Frustrating spins 1/2 on a singly bridged pair of tetrahedra

All 8 sites have spin s = 1/2. H = Σ J Sᵢ·Sⱼ over 13 bonds:
J = 1 on 1–2, 1–3, 1–4, 4–5, 5–6, 5–7, 5–8
J = x on 2–3, 2–4, 3–4, 6–7, 6–8, 7–8
As x rises from 0, bound the first point x* at which the ground state's total spin changes.

Bounds are rounded outwards (lower ones down, upper ones up), and the intercepts and slopes of the states' lines are rounded up. Percentages come from the printed bounds.

Write H = A + xB. For x ≤ 0, Lieb–Mattis applies to the sublattices {1,5} and {2,3,4,6,7,8}, of spins 2×1/2 = 1 and 6×1/2 = 3, so S = 2. Let E be the lowest energy with S = 2, and F that of the other 4 sectors. Certified diagonalization (<0.1 s) gives, at x = 0:
S | multiplets | energy ≥ | slope ⟨B⟩ ≤
0 | 14 | −2.316 | 1.480
1 | 28 | −2.549 | 1.226
2 | 20 | −2.711 | 1.469
3 | 7 | −0.813 | 1.419
4 | 1 | 1.749 | 1.501

Split B into solvable pieces, with S(…) summing spins:
  0.5 S(2,3,4)² ≥ 0.5×(1/2)×(3/2) = 0.375
  0.5 S(6,7,8)² ≥ 0.5×(1/2)×(3/2) = 0.375
Subtract the squares' s(s+1) terms, 3×0.75 = 2.25. So B ≥ 0.375 + 0.375 − 2.25 = −1.5. By Weyl, F ≥ −2.549 − 1.5x while E's state at x = 0 gives E ≤ −2.71 + 1.469x, so x* ≥ 0.161/2.969 ≥ 0.0542.

E and F are concave, so they lie above their chords and below their states' lines ⟨A⟩ + x⟨B⟩. The spin holds while one of E's lines is under F's chords, and has changed once one of F's lines is under E's chords. A coarse scan first finds the spin changed at x = 0.5, so start there.
x = 0.5: E ≥ −1.983 with line −2.701 + 1.438x, and F ≥ −2.438 (S = 0) with line −1.801 − 1.273x.
  −2.71 + 1.469x minus F's chord is −0.161 at 0 and 0.4625 at 0.5, so x* ≥ 0.5×0.161/0.6235 ≥ 0.12.
  −1.801 − 1.273x minus E's chord is 0.91 at 0 and −0.4545 at 0.5, so x* ≤ 0.5×0.91/1.3645 ≤ 0.34.
x = 0.2: E ≥ −2.418 with line −2.709 + 1.461x, and F ≥ −2.335 (S = 1) with line −2.509 + 0.872x.
  [0, 0.2] is safe: at worst, at 0.2, −2.416 < −2.335.
  −2.709 + 1.461x minus F's chord is −0.0818 at 0.2 and 0.4595 at 0.5, so x* ≥ 0.2 + 0.3×0.0818/0.5413 ≥ 0.245.
  −1.801 − 1.273x minus E's chord is 0.3624 at 0.2 and −0.4545 at 0.5, so x* ≤ 0.2 + 0.3×0.3624/0.8169 ≤ 0.334.
x = 0.3: E ≥ −2.272 with line −2.708 + 1.455x, and F ≥ −2.26 (S = 1) with line −2.449 + 0.633x.
  [0.2, 0.3] is safe: at worst, at 0.3, −2.271 < −2.260.
  −2.708 + 1.455x minus F's chord is −0.0115 at 0.3 and 0.4575 at 0.5, so x* ≥ 0.3 + 0.2×0.0115/0.469 ≥ 0.304.
  −2.449 + 0.633x minus E's chord is 0.0129 at 0.3 and −0.1495 at 0.5, so x* ≤ 0.3 + 0.2×0.0129/0.1624 ≤ 0.316.
x = 0.32: E ≥ −2.2428 with line −2.7077 + 1.4532x, and F ≥ −2.2476 (S = 1) with line −2.4356 + 0.5879x.
  −2.7077 + 1.4532x minus F's chord is −0.01174 at 0.3 and 0.004924 at 0.32, so x* ≥ 0.3 + 0.02×0.01174/0.016664 ≥ 0.3140.
  −2.4356 + 0.5879x minus E's chord is 0.01277 at 0.3 and −0.004672 at 0.32, so x* ≤ 0.3 + 0.02×0.01277/0.017442 ≤ 0.3147.

So 0.3140 ≤ x* ≤ 0.3147. The width is 0.22% of the lower end, and Weyl's bound reached 17% of that end. To first order in x, S = 1 would cross at (−2.549 + 2.711)/(1.469 − 1.226) ≈ 0.667. Classical spins start to cant near 0.333. Further diagonalization finds a ground state with S = 1 at x = 0.316; S = 0 at x = 0.5, 1, 1.5, 2, 3, 5 and 10.